Exactly solvable pieces for the SU(3) Heisenberg model on an eight-coordinated hexagonal net, J = (1, 1/4)

SU(3) spins, each with three colours, sit on an infinite eight-coordinated hexagonal net. Its 3D cell has six sites (A1 to A6), and A2(0,0,1) is A2 shifted by (0,0,1) cells. Each cell's 24 bonds form two symmetry classes:
class 1, J₁ = 1: A1–A2, A1–A2(0,0,1), A1–A2(1,1,0), A1–A2(1,1,1), A3–A4, A3–A4(1,0,0), A3–A4(0,0,−1), A3–A4(1,0,−1), A5–A6, A5–A6(0,−1,0), A5–A6(0,0,1), A5–A6(0,−1,1) (making sheets)
class 2, J₂ = 1/4: A1–A4, A1–A4(1,2,0), A1–A5, A1–A5(−1,1,0), A2–A3, A2–A3(−1,1,0), A2–A6, A2–A6(−2,−1,0), A3–A6, A3–A6(−1,−2,0), A4–A5, A4–A5(−2,−1,0) (making sheets)
H = Σ J Pᵢⱼ counts each bond once, and Pᵢⱼ swaps two sites' colours. Bound the ground-state energy per site, e.

Decimal bounds are rounded outwards (lower ones down, upper ones up). Gaps and percentages come from the printed numbers.

Let pₖ be the mean of ⟨P⟩ over class k. The classes have 2 and 2 bonds per site, so e = 2p₁ + (1/2)p₂. An operator inequality on a small piece, averaged over its symmetry copies, constrains p₁ and p₂ in any state. Minimizing e under such constraints gives a lower bound. A piece's sites are numbered as listed. The sum C of all swaps within a set equals Σ (column − row) over the boxes of its Young diagram, which has at most three rows, and subsets' diagrams combine by the Littlewood–Richardson rule. Diagrams are given by row lengths, in the order of the C terms.

Single bonds allow −1 ≤ p₁, p₂ ≤ 1, so e ≥ −5/2, with the optimum p = (−1, −1).

Stars.
(a) On the four-arm star {A1, A2, A2(0,0,1), A2(1,1,0), A2(1,1,1)}, P₁₂+P₁₃+P₁₄+P₁₅ = C(1…5) − C(2…5) has minimum −2, at [2,2,1] [2,2] (C = −2, 0) and [3,1,1] [3,1] (C = 0, 2), and next −1, at [4,1] [4] (C = 5, 6). Its four bonds of class 1 give 4p₁ ≥ −2, which the last optimum's −4 violates.
(b) On the eight-arm star {A1, A2, A4, A5, A2(0,0,1), A2(1,1,0), A5(−1,1,0), A2(1,1,1), A4(1,2,0)}, P₁₂+P₁₃+P₁₄+P₁₅+P₁₆+P₁₇+P₁₈+P₁₉ = C(1…9) − C(2…9) has minimum −2, at [4,4,1] [4,4] (C = 6, 8), [5,3,1] [5,3] (C = 8, 10), [6,2,1] [6,2] (C = 12, 14) and others, and next −1. Its bonds 1–2, 1–5, 1–6, 1–8 (class 1) and 1–3, 1–4, 1–7, 1–9 (class 2) give 4p₁ + 4p₂ ≥ −2, which the last optimum's −8 violates.
By (a) and (b), e = (3/8)(4p₁) + (1/8)(4p₁ + 4p₂) ≥ −3/4 − 1/4 = −1, now at p = (−1/2, 0).

Simplices gain nothing, as p = (−1/2, 0) still satisfies the one inequality kept for these pieces: 3p₂ ≥ −3, from equal weights on the triangle {A1, A4, A5}.

Complete multipartite pieces.
(c) On the square {A1, A3, A2, A4} (opposite corners first), P₁₃+P₁₄+P₂₃+P₂₄ = C(1…4) − C(3,4) − C(1,2) has minimum −2, at [2,1,1] [2] [1,1] (C = −2, 1, −1) and [2,2] [2] [2] (C = 0, 1, 1), up to swapping like groups of sites, and next 0, for example at [2,1,1] [1,1] [1,1] (C = −2, −1, −1). Its bonds 1–3, 2–4 (class 1) and 1–4, 2–3 (class 2) give 2p₁ + 2p₂ ≥ −2, which the last optimum's −1 satisfies.
They gain nothing, as p = (−1/2, 0) still satisfies both inequalities kept for these pieces. The other is 4p₁ ≥ −2, from equal weights on the square {A1, A1(0,0,1), A2(0,0,1), A2(1,1,1)} (opposite corners first).

Pieces with weighted inner bonds gain nothing, as p = (−1/2, 0) still satisfies all 5 inequalities kept for these pieces, which aren't listed here.

Trial states give upper bounds.
A group of n sites, antisymmetrized in n colours, has P = −1 inside. Between groups of n and m sites with s colours in common, ⟨P⟩ = s/(nm).
Colour {A1, A2(0,0,1), A1(−1,−1,0)} with 1,2,3, {A2, A1(0,0,−1), A2(0,0,−1)} with 1,2,3, {A3, A4, A3(0,0,1)} with 1,2,3, {A5, A5(0,0,1), A6(0,−1,1)} with 1,2,3, {A6, A5(0,1,0), A6(0,0,1)} with 1,2,3 and {A4(0,0,1), A4(0,0,2), A3(−1,0,2)} with 1,2,3, and repeat by (1,2,−1), (1,0,0) and (0,1,1). Then p₁ = (12 × (−1) + 24 × 1/3)/36 = −1/9 and p₂ = 1/3, so e ≤ −1/18 < −0.0555.
Random colours have e = 5/6, and the trial state gains 8/9 on that.

Each row keeps the pieces above it, except in the last column. Gaps run from the exact fractions above to the −1/18 of the trial state, relative to that gain.
pieces added | inequalities kept for these pieces (the strongest for each left side) | e ≥ | gap | e ≥ from these and single bonds
single bonds | 4 | −2.5000 | 275% | −2.5000
stars | 7 | −1.0000 | 106% | −1.0000
simplices | 1 | −1.0000 | 106% | −2.5000
complete multipartite pieces | 2 | −1.0000 | 106% | −1.2500
pieces with weighted inner bonds | 5 | −1.0000 | 106% | −2.5000
The last column also rests on:
  for complete multipartite pieces, e = (1/4)(2p₁ + 2p₂) + (3/8)(4p₁) ≥ −1/2 − 3/4 = −5/4
Of the inequalities kept in all rows together, ten aren't printed above, as no bound in the table needs them.

So −1.0000 ≤ e ≤ −0.0555. The trial state leaves slack 14/9 in (a) and 26/9 in (b). Multiplied by 3/8 and 1/8, that is 62% and 38% of the gap of 17/18. With e ≤ −1/18, single bonds and the lettered inequalities force −0.500 ≤ p₁ ≤ 0.130; p₂ ≥ −0.630.

With unweighted pieces alone, the bound depends on the number of colours as follows:
colours | inequalities that decide | e ≥
2 | 4p₁ ≥ −1 (four-arm star); 4p₁ + 4p₂ ≥ −1 (eight-arm star) | −1/2
3 | 4p₁ ≥ −2 (four-arm star); 4p₁ + 4p₂ ≥ −2 (eight-arm star) | −1
4 | 4p₁ ≥ −3 (four-arm star); 4p₁ + 4p₂ ≥ −3 (eight-arm star) | −3/2
5 | p₁ ≥ −1 (bond); 4p₁ + 4p₂ ≥ −4 (eight-arm star) | −2
6 | p₁ ≥ −1 (bond); 4p₁ + 4p₂ ≥ −5 (eight-arm star) | −17/8
8 | p₁ ≥ −1 (bond); 4p₁ + 4p₂ ≥ −7 (eight-arm star) | −19/8